Three proposed lower bounds for masses 3/2, 1 and 4 and charges −1, −1 and 3

In the 3D continuum (ħ = 1), three particles with masses 3/2, 1 and 4 and charges −1, −1 and 3 have
H = p₁²/3 + p₂²/2 + p₃²/8 + 1/r₁₂ − 3/r₁₃ − 3/r₂₃.
E is the bottom of the spectrum at zero total momentum.
Test these claims.
(a) Particle 1 has at least −54/11, and screens particle 2's attraction from 3 to 2, so E ≥ −54/11 − 0.8·2²/2.
(b) p₃² = (p₁ + p₂)² ≤ 2p₁² + 2p₂² decouples the particles, with masses 6/7 and 2/3. Dropping the repulsion, E ≥ −(6/7)·3²/2 − (2/3)·3²/2.
(c) With reduced masses the bare state is exp(−36r₁₃/11 − 2.4r₂₃), where ⟨r₁₂⟩ ≤ 0.7974. Bazley's projection gives E ≥ −468/55 + min(1/0.7974, 2.7).

Final and intermediate bounds are rounded outwards (lower ones down, upper ones up) unless marked otherwise, with their coefficients rounded in the safe direction and the masses around a fixed centre up. The gap comes from the printed bounds.

1. A trial state. Any state's mean energy bounds E from above. Put r₁₂ = x + y, r₁₃ = x + z, r₂₃ = y + z, with volume r₁₂r₁₃r₂₃ dx dy dz. For the weight exp(−αx − βy − γz), let Π = αβγ. In units of 1/Π³, the overlap (the integral of 1) is 2(α + β + γ)(αβ + αγ + βγ) − 4Π, and the integral of 1/r₁₂ is 2α²β² + (α + β + γ)Π. By parts, ψ = e^(−F) has ⟨p²⟩ = ⟨∇²F⟩/2. Take ψ = exp(−3r₁₃/2 − r₂₃).
ψ² has (α, β, γ) = (3, 2, 5), Π = 30 and overlap 2·10·31 − 4·30 = 500. 1/r₁₂ gives 2·6² + 300 = 372, 1/r₁₃ gives 2·15² + 300 = 750 and 1/r₂₃ gives 2·10² + 300 = 500.
Then p₁² gives (3/2)·750 = 1125, p₂² gives 500 and p₃² gives (3/2)·750 + 500 = 1625. The kinetic energy is (1/3)·1125 + (1/2)·500 + (1/8)·1625 = 6625/8 and the net attraction is −372 + 3·750 + 3·500 = 3378.
Multiplying the exponents by λ gives ⟨H⟩ ≤ 1.6563λ² − 6.756λ. At λ ≈ 2.039, E ≤ −6.756²/(4·1.6563) ≤ −6.889.

2. A bound that holds. Since p₃² = (p₁ + p₂)² = p₁²/4 − p₂²/3 + (4/3)((3/4)p₁ + p₂)², the kinetic energy is at least that of masses 1.38 and 1.10 around a fixed centre. Without 1/r₁₂ the ground state is exp(−4.14r₁₃ − 3.3r₂₃), at −6.21 − 4.95 = −11.16, and the next level is 3.7125 higher. The bare ground state has ⟨r₁₂⟩ = 3/8.28 + 3/6.6 − (3·4.14² + 7·4.14·3.3 + 3·3.3²)/(2·7.44³) ≤ 0.5987, so by Cauchy–Schwarz 1/r₁₂ is at least 1/0.5987 times its projector. That lifts this one state and leaves the next level where it is.
E ≥ −11.16 + min(1/0.5987, 3.7125) ≥ −9.490.

3. The claims.
(a) comes to −6.510 (rounded down), and is false: the trial state lies at least 0.379 below it. By Newton's theorem 1/r₂₃ is the most that a spherical cloud can repel, so this is an upper bound.
(b) comes to −6.858 (rounded down), and is false: the trial state lies at least 0.031 below it. That raises the kinetic energy, where a lower bound has to lower it.
(c) comes to about −7.255, which the bounds here don't decide. The argument fails. That state isn't an eigenfunction without repulsion. The term (1/4)p₁·p₂ takes both signs, and a correlated state can make it negative.

Result: −9.490 ≤ E ≤ −6.889. The gap is 37.8% of the trial state's total binding, 6.889.